Free energy of the two-species Widom–Rowlinson gas on a two-dimensional net with coordination 4, 6 and 8

The infinite net has sites A, B, C and D in each cell (x,y). The bonds are A–A(0,1), A–B, A–B(0,−1), A–B(0,1), A–D(−1,0), B–C, B–C(0,−1), B–C(0,1), C–C(0,1), C–D, C–D(0,−1), C–D(0,1) and their translates, where a bare letter means cell 0. Each site is empty (0, with n = 0) or holds a particle a or b (n = 1). cᵢⱼ is 1 for two particles of different species and otherwise 0. The Boltzmann weight has a factor (1 − cᵢⱼ) for each bond and (1/3)^nᵢ for each site. Z sums these weights on a box of N sites with free boundaries. Bound p = lim (ln Z)/N, which is −βf per site.

Bounds are rounded outwards (lower ones down, upper ones up). Gaps and percentages come from the printed numbers.

Give the states 0, a, b independent probabilities (3/4, 1/4, 0) on every site, which breaks no exclusion. By Gibbs–Bogoliubov, p is at least any state's entropy plus its mean log weight, here 0.5623 + (1/4) ln(1/3), so p ≥ 0.2876.

Order the sites by y, then x, then letter, and write the weight as a product of one factor W per site, which depends on that site and on a few earlier ones, its shield. Summing over the last site turns its W into a number R(shield), and so on backwards, so each site multiplies Z by between min R and max R. Moving a positive factor from some sites in one W to their translates in another leaves p unchanged, and can make R more even. Each site is numbered 0, and its shield 1, 2, … is the first k of its list, but always includes those before the semicolon, with which it interacts.
A: D(−1,0), B(0,−1), A(0,−1); C(0,−1), D(0,−1), C(−1,0), B(−1,0), A(1,−1)
B: A, C(0,−1), A(0,−1); B(0,−1), D(0,−1), C(−1,0), A(1,−1), B(1,−1)
C: B, D(0,−1), C(0,−1), B(0,−1); A, A(1,−1), B(1,−1), C(1,−1)
D: C, C(0,−1); A(1,−1), B, B(1,−1), C(1,−1), A, D(1,−1)
Shield states are listed up to permuting the species. States that break an exclusion within the shield cannot occur, and are left out.

With nothing moved, only the sites that interact with site 0 matter.
A: With the exclusion already obeyed on 2–3, W = (1 − c₀₁)(1 − c₀₂)(1 − c₀₃) · (1/3)^n₀, so R(000) = 1 + 2×1/3 = 5/3, R(a0b) = R(ab0) = R(abb) = 1, and otherwise R = 4/3.
B: With the exclusion already obeyed on 1–3, W = (1 − c₀₁)(1 − c₀₂)(1 − c₀₃) · (1/3)^n₀, so R(000) = 1 + 2×1/3 = 5/3, R(0ab) = R(ab0) = R(aba) = 1, and otherwise R = 4/3.
C: With the exclusion already obeyed on 1–3, 2–3 and 3–4, W = (1 − c₀₁)(1 − c₀₂)(1 − c₀₃)(1 − c₀₄) · (1/3)^n₀, so R(0000) = 1 + 2×1/3 = 5/3, R(0a0b) = R(a00b) = R(aa0b) = R(ab00) = R(ab0a) = R(ab0b) = 1, and otherwise R = 4/3.
D: With the exclusion already obeyed on 1–2, W = (1 − c₀₁)(1 − c₀₂) · (1/3)^n₀, so R(00) = 1 + 2×1/3 = 5/3, R(0a) = R(a0) = R(aa) = 1 + 1/3 = 4/3.
Hence 1 × 1 × 1 × 4/3 ≤ e^(4p) ≤ 5/3 × 5/3 × 5/3 × 5/3, and 0.071 ≤ p ≤ 0.511.

At k = 2, move factors from 3 of A to 0 of A; 2 of A to 0 of B; 2 of B to 0 of C; 1 of D to 0 of C; 2 of D to 0 of C; 2,3 of A to 0,1 of B and 1,2 of D to 0,3 of C.
A: With the exclusion already obeyed on 2–3, W = (1 − c₀₁)(1 − c₀₂)(1 − c₀₃) · (1/3)^n₀ · (4/5)^(n₀ − n₂ + n₂n₃ − n₃), so R(000) = 1 + 2×4/15 = 23/15, R(a00) = 1 + 4/15 = 19/15, R(a0b) = R(ab0) = R(abb) = 5/4, and otherwise R = 19/12.
B: With the exclusion already obeyed on 1–3, W = (1 − c₀₁)(1 − c₀₂)(1 − c₀₃) · (1/3)^n₀ · (4/5)^(n₀ − n₀n₁ − n₂), so R(000) = 1 + 2×4/15 = 23/15, R(00a) = 1 + 4/15 = 19/15, R(0a0) = R(0aa) = 5/4 + 1/3 = 19/12, R(0ab) = R(ab0) = R(aba) = 5/4, R(a00) = R(a0a) = 1 + 1/3 = 4/3, R(aa0) = R(aaa) = 5/4 + 5/12 = 5/3.
C: With the exclusion already obeyed on 1–3, 2–3 and 3–4, W = (1 − c₀₁)(1 − c₀₂)(1 − c₀₃)(1 − c₀₄) · (1/3)^n₀ · (4/5)^(3n₀ − n₀n₃), so R(0000) = 1 + 2×64/375 = 503/375, R(000a) = R(0a00) = R(0a0a) = R(a000) = R(a00a) = R(aa00) = R(aa0a) = 1 + 64/375 = 439/375, R(0a0b) = R(a00b) = R(aa0b) = R(ab00) = R(ab0a) = R(ab0b) = 1, and otherwise R = 91/75.
D: With the exclusion already obeyed on 1–2, W = (1 − c₀₁)(1 − c₀₂) · (1/3)^n₀ · (5/4)^(n₁ − n₁n₂ + n₂), and R = 1 + 2×1/3 = 5/3 always.
Hence 5/4 × 5/4 × 1 × 5/3 ≤ e^(4p) ≤ 19/12 × 5/3 × 503/375 × 5/3, and 0.239 ≤ p ≤ 0.444.

Next, arbitrary moved factors are optimized for each side separately, the lower one by a local search. The upper bound is then the Markov entropy decomposition, which replaces the entropy per site by that of a site given its shield. Gaps are relative to Δ ≈ 0.366, the midpoint of the best bounds.
k | shield states | p ≥ | p ≤ | gap/Δ | time
2 | 48 | 0.347 | 0.398 | 14% | 0.2 s
3 | 55 | 0.349 | 0.398 | 13% | 0.2 s
4 | 90 | 0.353 | 0.390 | 10% | 0.3 s
5 | 204 | 0.3607 | 0.3690 | 2.3% | 0.4 s
6 | 511 | 0.3627 | 0.3679 | 1.4% | 2 s
7 | 1,240 | 0.3645 | 0.3670 | 0.68% | 5 s
8 | 2,990 | 0.3650 | 0.3663 | 0.36% | 32 s

The Bethe approximation, 0.3612, lies 1.0% of Δ below the best lower bound. At k = 6, the upper bound is 0.511 with nothing moved, 0.4374 with one-site factors, 0.3718 with pairs, 0.3684 with triples and 0.3679 with four-site factors, as with all factors.

The local distribution that attains the k = 8 upper bound has, uncertified, ⟨nᵢ⟩ = 0.245, against 0.250 in the product state. With the weight (1/3)^(nᵢ) changed to w^(nᵢ), w = 10/33 gives p ≤ 0.3435 and w = 11/30 gives p ≤ 0.3903. As p is convex in ln w, with slope ⟨nᵢ⟩, chords to p ≥ 0.3650 prove 0.225 ≤ ⟨nᵢ⟩ ≤ 0.266, averaged over sites. For the entropy s = p − ⟨nᵢ⟩ ln(1/3) that means 0.612 ≤ s ≤ 0.659, out of ln 3 = 1.099.